A one-dimensional cluster ABC with contact forces

The real line holds one particle A of mass 5, one particle B of mass 1 and one particle C of mass 3. H = Σpᵢ²/2mᵢ + Σgᵢⱼδ(xᵢ − xⱼ) over three pairs (ħ = 1), where g(AB) = −1, g(AC) = −2 and g(BC) = −4. Is ABC stable, and where is the bottom E of its spectrum?

Decimal bounds, including those on the margin of stability, are rounded outwards (lower ones down, upper ones up). Percentages come from the printed bounds.

A pair of reduced mass μ has the cusp exp(−κ|x|), with κ = −μg: κ(AB) = 1 × 5/6 = 5/6, κ(AC) = 2 × 15/8 = 15/4 and κ(BC) = 4 × 3/4 = 3. So AB is bound at −½ × 5/6 × 1 = −5/12, AC is bound at −½ × 15/4 × 2 = −15/4 and BC is bound at −½ × 3 × 4 = −6.

Hall–Post: the internal kinetic energy is the sum of the pairs' relative ones with weights (mᵢ + mⱼ)/9, and each weight divides that pair's energy. That gives E ≥ −(5/12)/(2/3) − (15/4)/(8/9) − 6/(4/9) = −587/32 ≥ −18.3438.

Barta: E is at least the least Hψ/ψ of any positive ψ. The product ψ of the three cusps cancels every δ, and decays in each gap at the rate a = Σκ of the pairs spanning it. With vᵢ = −∂ᵢ ln ψ/mᵢ, the three orderings up to reflection have
ordering | a | v | Hψ/ψ = −Σ½mv² | probability
ABC | 55/12, 27/4 | −11/12, −13/6, 9/4 | −605/288 − 169/72 − 243/32 = −289/24 | 23/91
ACB | 55/12, 23/6 | −11/12, 1/4, 23/6 | −605/288 − 3/32 − 529/72 = −229/24 | 81/182
BAC | 23/6, 27/4 | −23/6, −7/12, 9/4 | −529/72 − 245/288 − 243/32 = −379/24 | 55/182
The least value, in BAC, proves E ≥ −379/24 ≥ −15.7917. The probabilities go as 1/Πa, and averaging gives E ≤ −3293/273 ≤ −12.0622.

The v need not be a gradient. Squaring ∂ᵢ + mᵢvᵢ proves E ≥ −max Σ½mv² whenever the separation speeds of two neighbours, before and after their exchange, add up to at least −2g: 2 for AB, 4 for AC and 8 for BC. The optimum rounds to this, with v reversed and negated in mirror images.
ordering | v | Σ½mv²
ABC | −1.01, −1.86, 2.31 | 12.2842
ACB | −1.09, 0.41, 4.24 | 12.2112
BAC | −3.37, −0.52, 1.98 | 12.23505
In ACB, for instance, AC has 1.5 + 2.5 = 4 with CAB and CB has 3.83 + 4.17 = 8 with ABC. Hence E ≥ −12.2842.

For an upper bound, let the rate in a gap depend freely on the two groups that it separates: a = 5 for A–BC, 3.9 for B–AC and 6.6 for C–AB.
ordering | probability | v | Σ½mv² | contacts Σga
ABC | 0.2516 | −1, −1.6, 2.2 | 11.04 | −5 − 26.4 = −31.4
ACB | 0.4258 | −1, 11/30, 3.9 | 10.31 | −10 − 15.6 = −25.6
BAC | 0.3226 | −3.9, −0.54, 2.2 | 15.59 | −3.9 − 13.2 = −17.1
The unrounded entries give E ≤ −12.1206, and sums of 3, 8 and 24 such functions give −12.1384, −12.1686 and −12.1743 (0.47 s).

Against E ≤ −12.1743, relative gaps are 51% for Hall–Post, 30% for Barta and 0.52% for the unrounded v, whose bound is −12.2375 (6 ms). Uncertified, the optimum's multipliers (and the trial state) give probability 0.395 (0.413) to ACB, 0.363 (0.341) to BAC and 0.242 (0.246) to ABC, while ⟨δ⟩ is 2.45 (2.47) for AB, 4.32 (4.28) for AC and 3.35 (3.33) for BC.

Thresholds are −6 for A + BC, −15/4 for B + AC and −5/12 for C + AB. So ABC is stable, by at least 6.1743 and at most 6.2375, against A + BC.